Consistent marginals for the spin-(3/2, ½) Heisenberg ladder with unequal diagonals

Each cell n ∈ ℤ has spins aₙ and bₙ of lengths 3/2 and ½ (ħ = 1), and

H = Σₙ [aₙ·aₙ₊₁ + bₙ·bₙ₊₁ + 2 aₙ·bₙ + 0.5 aₙ·bₙ₊₁ − 0.25 bₙ·aₙ₊₁].

Bound the ground-state energy per cell, e, by requiring a cluster's density matrix to look translation invariant.

Gaps and percentages come from the printed, rounded numbers, unless stated otherwise.

On the consecutive sites b₁, a₂, b₂, a₃, b₃, a₄ (written b₁…a₄), sharing each term equally among its copies gives

K = (1/2) (a₂·a₃ + a₃·a₄ + b₁·b₂ + b₂·b₃ + a₂·b₃) + a₂·b₂ + a₃·b₃ − (1/12) (b₁·a₂ + b₂·a₃ + b₃·a₄),

whose translates add up to H. The lowest sectors of K begin at −4.331 for total spin 0 (8 multiplets), −4.818 for 1 (21) and −5.1031 for 2 (25). So e ≥ −5.1031 (bounds are verified and rounded outwards). Averaged over translations, the true state has the same reduced density matrix (marginal) on b₁…a₃ and b₂…a₄, and minimizing ⟨K⟩ under that condition raises the bound to −5.0876. To see what matters, each row below requires one more operator to have the same mean on all its copies in the cluster. Each was picked for its gain and simplicity, from up to 13 tried at that step.

operator | copies' means in the previous optimal density matrix | e ≥ | part of the full gain so far | lost if only this row is dropped (from unrounded values)
bₙ·aₙ₊₁ | 0.674, 0.635, 0.702 | −5.0937 | 61% | 14%
aₙ·bₙ | −1.151, −1.174 | −5.0908 | 79% | 10%
aₙ·aₙ₊₁ | −2.674, −2.712 | −5.0905 | 81% | 2%
(bₙ·bₙ₊₁)(aₙ₊₁·aₙ₊₂) | 0.709, 0.722 | −5.09031 | 83% | 2%
{aₙ·aₙ₊₁, aₙ₊₁·bₙ} (anticommutator) | −4.231, −4.218 | −5.0902 | 83% | 3%
(aₙ·aₙ₊₁)² | 8.531, 8.542 | −5.0901 | 84% | 3%
{bₙ·aₙ₊₂, aₙ₊₂·aₙ₊₁} (anticommutator) | 3.171, 3.226 | −5.0898 | 86% | 2%

The multipliers of these conditions add terms that cancel between translates. Rounded, they give the certificate

K′ = 0.36 a₂·a₃ + 0.64 a₃·a₄ + 0.5 b₁·b₂ + 0.5 b₂·b₃ + 1.48 a₂·b₂ + 0.52 a₃·b₃ + 0.5 a₂·b₃ + 0.04 b₁·a₂ − 1.14 b₂·a₃ + 0.85 b₃·a₄ − 0.04 (b₁·b₂)(a₂·a₃) + 0.04 (b₂·b₃)(a₃·a₄) − 0.15 {a₂·a₃, a₃·b₂} + 0.15 {a₃·a₄, a₄·b₃} − 0.06 (a₂·a₃)² + 0.06 (a₃·a₄)² − 0.01 {b₁·a₃, a₃·a₂} + 0.01 {b₂·a₄, a₄·a₃}.

The lowest sectors of K′ begin at −4.861 for total spin 0, −5.066 for 1 and −5.08984 for 2. So e ≥ −5.0899. The last row's −5.0898 uses the multipliers before rounding, and the full −5.0876 uses all the conditions, in separate certificates.

Matrix-product states of bond dimension χ give e ≤ −4.639 (χ = 2), −4.838 (χ = 4), −4.900 (χ = 8), −4.914 (χ = 16) and −4.918 (χ = 32). The best product state found has −3.813, so the correlation energy is about 1.105. The table's three lower bounds impose no condition, equal means for the terms of H, and equal marginals. The gap from the third to −4.918 is given relative to the correlation energy.

best cluster tried of each length | states | no condition | terms of H | marginals | gap | time
a₁…a₃ | 256 | −5.143 | −5.112 | −5.112 | 18% | 0.2 s
b₁…a₄ | 512 | −5.1031 | −5.0904 | −5.0876 | 15% | 0.3 s
b₁…b₄ | 1024 | −5.120 | −5.072 | −5.072 | 14% | 0.3 s
a₁…b₄ | 4096 | −5.183 | −5.072 | −5.072 | 14% | 2 s

Hence −5.072 ≤ e ≤ −4.918. The lower bound comes from the marginals on b₁…b₄, by a separate certificate that is not printed. On a₁…b₄, operators outside H add nothing to the digits of −5.072.

uncertified mean (a selection) | optimum on 6 spins | on 8 | trial state
aₙ·aₙ₊₁ | −2.692 | −2.686 | −2.534
bₙ·bₙ₊₁ | −0.252 | −0.257 | −0.242
aₙ·bₙ | −1.160 | −1.149 | −1.146
aₙ·bₙ₊₁ | 0.689 | 0.680 | 0.629
bₙ·aₙ₊₁ | 0.673 | 0.680 | 0.661
(bₙ·bₙ₊₁)(aₙ₊₁·aₙ₊₂) | 0.721 | 0.722 | 0.618
{aₙ·aₙ₊₁, aₙ₊₁·bₙ} | −4.219 | −4.227 | −4.042
(aₙ·aₙ₊₁)² | 8.509 | 8.507 | 7.903

The optimum has entropy 2.34 bits on b₁…a₄ but 2.81 on b₁…a₃, a drop that no translation-invariant state can have. On a₁…b₄ the drop is 1.9 bits.

With coefficient g on O = bₙ·aₙ₊₁, equal marginals within b₁…b₄ and freshly optimized trial states with χ ≤ 16 give:

g | e ≥ | e ≤ | product state | gap | ⟨O⟩ at the optimum | in the trial state
−0.125 | −4.987 | −4.832 | −3.719 | 14% | 0.675 | 0.651
−0.25 | −5.072 | −4.914 | −3.813 | 14% | 0.680 | 0.658
−0.375 | −5.157 | −4.997 | −3.906 | 15% | 0.685 | 0.665
−0.5 | −5.243 | −5.080 | −4.000 | 15% | 0.689 | 0.670
−0.75 | −5.416 | −5.249 | −4.188 | 16% | 0.696 | 0.680